The magnetization curve of the spin-½ Heisenberg J₁–J₂ chain

Each site n ∈ ℤ has a spin Sₙ of length ½ (ħ = 1), and

H = H₀ − h Sᶻ_total, with H₀ = Σₙ [Sₙ·Sₙ₊₁ + 0.5 Sₙ·Sₙ₊₂].

Bound M, the ground state's Sᶻ per site, for h ≥ 0.

Bounds on energies, M and h are rounded outwards (lower ones down, upper ones up). Widths come from the printed bounds.

Let e(h) be the ground-state energy per site. At h = 0.4, the translates of

K = 0.17 S₁·S₂ + 0.33 S₂·S₃ + 0.33 S₃·S₄ + 0.17 S₄·S₅ + 0.2 S₁·S₃ + 0.1 S₂·S₄ + 0.2 S₃·S₅ − 0.01 Sᶻ₁ − 0.09 Sᶻ₂ − 0.2 Sᶻ₃ − 0.09 Sᶻ₄ − 0.01 Sᶻ₅

add up to H. The lowest sectors of K begin at −0.278 for total Sᶻ = −3/2 (5 states), −0.397 for −½ (10), −0.398 for ½ (10) and −0.334 for 3/2 (5). So e(0.4) ≥ −0.398.

Below, L ≤ e comes in the same way from clusters of up to eight spins, with the best added operator that cancels between translates. These are separate certificates, which are not printed, and L(0.4) = −0.3841 improves on the bound from K. A matrix-product state with ⟨H₀⟩ ≤ ε and magnetization m (both rounded safely) gives e ≤ U = ε − hm, rounded up. Reversing all spins shows that M ≥ 0 for h > 0. A ground state at h is a trial state at h′, so (h′ − h)M ≤ U(h) − L(h′), and the best h′ on each side gives the last column. A cluster certificate proves M = 0.5 for h > 2.251.

h | ε | m | U | L | proved M
0 | −0.37499 | 0 | −0.37499 | −0.37501 | within ±0.0024
0.2 | −0.37499 | 0 | −0.37499 | −0.37547 | 0 to 0.046
0.4 | −0.3575 | 0.059 | −0.3811 | −0.3841 | 0.028 to 0.096
0.6 | −0.3393 | 0.0958 | −0.3967 | −0.4002 | 0.063 to 0.137
0.8 | −0.3187 | 0.1253 | −0.4189 | −0.4245 | 0.093 to 0.162
1 | −0.2965 | 0.15 | −0.4465 | −0.4512 | 0.115 to 0.182
1.2 | −0.2737 | 0.1708 | −0.4786 | −0.4836 | 0.137 to 0.200
1.4 | −0.248 | 0.1906 | −0.5148 | −0.5191 | 0.159 to 0.219
1.6 | −0.2172 | 0.2111 | −0.5549 | −0.5585 | 0.179 to 0.241
1.8 | −0.1768 | 0.2348 | −0.5994 | −0.6031 | 0.204 to 0.298
2 | −0.0088 | 0.3226 | −0.654 | −0.659 | 0.25 to 0.39
2.2 | 0.2031 | 0.423 | −0.7275 | −0.7313 | 0.34 to 0.49
2.4 | 0.375 | 0.5 | −0.825 | −0.825 | 0.5

The trial energy −0.37499 exceeds L(0.2) by at most 0.00048, so M ≤ 0.00048/(0.2 − h) below 0.2. For 0 < h ≤ 0.15, this keeps M within 0 to 0.0096. The trial state at h = 0 has, averaged over n, ⟨Sₙ·Sₙ₊₁⟩ = −0.375 and ⟨Sₙ·Sₙ₊₂⟩ = 0.000.

At h = 0.2, the rows 0 and 0.4 give (−0.37501 + 0.37499)/0.2 ≤ M ≤ (−0.37499 + 0.3841)/0.2. That interval depends on the cluster as follows. The row S₁…S₅ beats the −0.398 of K on the same cluster, because K has only simple weights and no other added operator.

cluster | L(0) | L(0.4) | M(0.2) | width, as a part of saturation | time
S₁S₂S₃ | −0.37501 | −0.442 | 0 to 0.34 | 68% | 0.05 s
S₁…S₄ | −0.37501 | −0.392 | 0 to 0.086 | 17% | 0.08 s
S₁…S₅ | −0.37501 | −0.3887 | 0 to 0.069 | 14% | 0.1 s
S₁…S₆ | −0.37501 | −0.3861 | 0 to 0.056 | 11% | 0.2 s
S₁…S₇ | −0.37501 | −0.3861 | 0 to 0.056 | 11% | 0.3 s
up to 8 spins | −0.37501 | −0.3841 | 0 to 0.046 | 9.2% | 3 s

The rounded table can't prove an exactly flat plateau, but it limits how wide one can be. A state of magnetization M has ⟨H₀⟩ ≥ L + hM for every row of the first table. To be a ground state it must lie at or below every trial energy, which is possible only between the fields listed here for chosen values of M.

M | ⟨H₀⟩ ≥ | lowest h | highest h
0 | −0.37501 | 0 | (−0.3575 + 0.37501)/0.059 ≤ 0.30
1/6 | −0.2836 | (−0.2836 + 0.3187)/(1/6 − 0.1253) ≥ 0.84 | (−0.248 + 0.2836)/(0.1906 − 1/6) ≤ 1.49
1/4 | −0.1531 | (−0.1531 + 0.2172)/(0.25 − 0.2111) ≥ 1.64 | (−0.0088 + 0.1531)/(0.3226 − 0.25) ≤ 1.99